Ground state of 9 particles with the Riesz repulsion 1/r² on an open cylinder

9 identical classical particles lie on the cylinder ρ = 1, 0 ≤ z ≤ 8 (ρ is the distance from the z axis). Each of the 36 pairs adds v = 1/r², with r the straight-line distance. Enclose the lowest energy E₀ over all configurations.

Bounds are rounded outwards (lower ones down, upper ones up) after allowing for numerical error, which can move even a round value. Gaps come from the printed bounds.

The tangent in r² at r = 6.18 gives v ≥ 0.052366 − 0.00068557r² (rounded outwards). All points lie in a ball of squared radius 17, so Σ_pairs r² ≤ 1377, and E₀ ≥ 0.94. A regular 9-gon at ρ = 1 has the distances 0.684, 1.286, 1.732, 1.97. Unrounded, they give v = 2.14, 0.605, 0.333, 0.258, so E₀ ≤ 30.1.

The best of 600 numerical descents (point group C2), with its particles grouped by place on the meridian, and with distances and energies from the unrounded positions:
particles | ρ | z | azimuths φ (°) | nearest r | Σv within
2 | 1 | 0 | 0 204 | 1.957 | 0.2611
1 | 1 | 1.636 | 100 | 2.236 | 0
1 | 1 | 2.695 | 300 | 2.236 | 0
1 | 1 | 4 | 162 | 2.277 | 0
1 | 1 | 5.305 | 24 | 2.236 | 0
1 | 1 | 6.364 | 225 | 2.236 | 0
2 | 1 | 8 | 120 324 | 1.957 | 0.2611
Pairs between rows add 3.1241. The total, verified and rounded up, gives E₀ ≤ 3.647.

Let K(x, x′) = Σ_m K_m(s, s′) cos m(φ − φ′), s being the place on the meridian. If each K_m is a positive semidefinite form in a few functions of s, then Σ_ij K, with i = j included, is a sum of squares. Subtracting it and sharing the one-body terms among the pairs gives E₀ ≥ 36 min [v − 2K(x, x′) + W(x) + W(x′)] with W = −K(x, x)/8. With functions adapted to the trial configuration above, a semidefinite program picks K at sampled positions, and the minimum is then bounded rigorously on small cells that cover all positions. Its dual, the relaxed optimum, is a pair distribution that no configuration need have. The table gives its (uncertified) particle count and mean z in zones cut midway between the rows above. Gaps are relative to 9a|v′(a)| = 3.59, with a = 2.24 the median nearest distance.
functions for m = 0, 1, … | relaxed optimum | lower bound | gap | seconds
4 1 | 2.92 at ≈0, 0.01 at 1.43, 1.56 at 2.45, 0.03 at 4.06, 1.55 at 5.56, 0.01 at 6.56, 2.92 at 8 | 2.39 | 35% | 4.2
6 3 | 2.68 at ≈0, 0.29 at 1.61, 1.52 at 2.92, 0.03 at 4.06, 1.52 at 5.08, 0.28 at 6.39, 2.68 at 8 | 3.321 | 9.1% | 4.0
8 6 3 | 2.37 at ≈0, 0.43 at 1.89, 1.42 at 2.68, 0.69 at 4.13, 1.27 at 5.4, 0.45 at 6.1, 2.37 at 8 | 3.574 | 2.0% | 4.6
10 9 7 4 | 2.4 at ≈0, 0.12 at 2.03, 1.7 at 2.56, 0.57 at 4, 1.66 at 5.44, 0.15 at 5.94, 2.4 at 8 | 3.589 | 1.6% | 4.8
13 12 11 9 7 2 | 2.4 at ≈0, 0.13 at 2.05, 1.8 at 2.61, 0.36 at 4, 1.77 at 5.39, 0.14 at 5.94, 2.4 at 8 | 3.596 | 1.4% | 8.2

Of the best kernel's gap of 0.051 (with shares from unrounded values), 62% is the trial's Σ_ij K, led by m = 0 (21%), m = 2 (20%), m = 4 (16%) and m = 1 (5%). Passing from sampled positions to whole cells loses 1%, and the rest is pairs above the minimum.

The number n of particles with 0.75 < z < 7.25 is 5 in the trial and 4.2 in the best kernel's relaxed optimum. Once n is fixed, pairs with two, one or no particles there can have separate minima. For n = 5 a new kernel gives 10 × 0.107638 + 20 × 0.104084 + 6 × 0.079907 ≥ 3.637. One more kernel is made for n = 0 to 4 together and one for n = 6 to 9 together (33 s in all), and each n takes the best bound from any kernel, the earlier ones included:
n | E, at least
0 to 2 | 3.676
3 | 3.643
4 | 3.599
5 | 3.637
6 | 3.746
7 | 3.878
8 to 9 | 3.989
Bounds above 3.647 rule out all but n = 3 to 5 for a ground state. In all, 3.599 ≤ E₀ ≤ 3.647, a gap of 1.3% against the tangent's 75%.